Ground-state energy in 4 dimensions of matter with the Yukawa repulsion exp(−0.5r)/r

Identical classical particles lie in 4 dimensions at mean density 1, with the pair energy v(r) = exp(−0.5r)/r. Bound e₀, the infimum of the energy per particle e over all periodic configurations, with any cell and any number of particles in it.

Bounds are rounded outwards (lower ones down, upper ones up). Gaps come from the printed bounds.

The potential is a mixture of Gaussians, v = ∫ exp(−τr²) dμ with dμ = exp(−0.0625/τ) dτ/√(πτ). Each is positive and has a positive transform, so it contributes at least the larger of 0 and [(π/τ)² − 1]/2. So split v at τ = π into the narrow part s and the wide part w, with ŵ(k) = ∫₀^π (π/τ)² exp(−π²k²/τ) dμ. Poisson summation gives
e = b + ½ Σ n s(r) + ½ Σ m ŵ(k),
where n is the mean number of partners at distance r, m ≥ 0 is the Bragg intensity at |k| > 0 (1 for each reciprocal vector of a lattice), and transforms use exp(−2πik·x). Both sums are nonnegative, as in Onsager's argument, so e₀ ≥ b = [ŵ(0) − w(0)]/2 ≈ (315.168576 − 1.539657)/2, which rounds down to 156.814459.

Crystals, with both sums taken over all shells and their tails bounded:
crystal | first two r (n) | ½ Σ n s | first two k (m) | ½ Σ m ŵ | e, at most
D₄ | 1.189 (24), 1.682 (24) | 0.02870 | 1.189 (24), 1.682 (24) | 0.03437 | 156.87753
A₄* | 1.094 (10), 1.34 (20) | 0.033344 | 1.156 (20), 1.636 (30) | 0.038922 | 156.88673
A₄ | 1.156 (20), 1.636 (30) | 0.032222 | 1.094 (10), 1.34 (20) | 0.040645 | 156.88733
ℤ⁴ | 1 (8), 1.414 (24) | 0.05139 | 1 (8), 1.414 (24) | 0.06500 | 156.93085

The sums can't both be small. For any radial Schwartz function g, Σ n g(r) − Σ m ĝ(k) = ĝ(0) − g(0), so g ≤ s and ĝ ≥ −ŵ give Cohn and Kumar's bound e₀ ≥ b + [ĝ(0) − g(0)]/2. One shell, the same in r and k, satisfies this identity for every cubic in x = πr² times e⁻ˣ if x² − 6x + 6 = 0 and n = m = eˣ/(x − 1). The larger root is x = 4.732, so r = 1.2273 and n = 30.42. A cubic can thus gain at most (30.42/2)(0.001678 + 0.001993), which rounds up to 0.0559. With x = πr² and y = πk², the transform takes x, x², x³ times e⁻ˣ to 2 − y, 6 − 6y + y², 24 − 36y + 12y² − y³ times e⁻ʸ. So
g = (−0.0827 + 0.013x + 0.0403x² − 0.00653x³) e⁻ˣ has
ĝ = (0.02838 − 0.01972y − 0.03806y² + 0.00653y³) e⁻ʸ.
Interval arithmetic proves both inequalities for this pair, which gains 0.05554: e₀ ≥ 156.8699.

Optimized polynomials, verified in the same way. Gaps are relative to the correlation energy, 1.036, by which the upper bound undercuts the 157.914 of uncorrelated particles. The shells (uncertified) are the first with a weight over 0.001 in the relaxed optimum, the cheapest n, m ≥ 0 that obey Poisson's formula to that degree. No configuration need have them.
degree | r (n) | k (m) | lower bound | gap | seconds
3 | 1.227 (30.4) | 1.227 (30.4) | 156.87029 | 0.70% | 0.08
7 | 1.207 (26.9), 1.938 (101) | 1.207 (26.9), 1.938 (101) | 156.87439 | 0.30% | 0.09
11 | 1.204 (26.5), 1.904 (83.1) | 1.204 (26.5), 1.904 (83.1) | 156.87477 | 0.27% | 0.09
19 | 1.204 (26.4), 1.891 (76.1) | 1.204 (26.4), 1.891 (76.1) | 156.87489 | 0.25% | 0.2
31 | 1.204 (26.4), 1.89 (75.7) | 1.204 (26.4), 1.89 (75.7) | 156.87490 | 0.25% | 0.2
So 156.87490 ≤ e₀ ≤ 156.87753.

On the D₄ crystal, the slack n (s − g)/2 or m (ŵ + ĝ)/2 of the last g is shared as 4.4% at r = 1.189, 37.9% at r = 1.682, 6.6% at r = 2.06, 4.8% at k = 1.189, 38.8% at k = 1.682, 6.7% at k = 2.06 and 0.8% farther out.

With the g of degree 31, Σ n (s − g) is at most twice the gap of 0.00263 in any configuration at least as good as the best crystal here. For r ≤ 0.95, s − g ≥ 0.0096, so a particle averages at most 0.55 partners there, where an ideal gas has 4.0.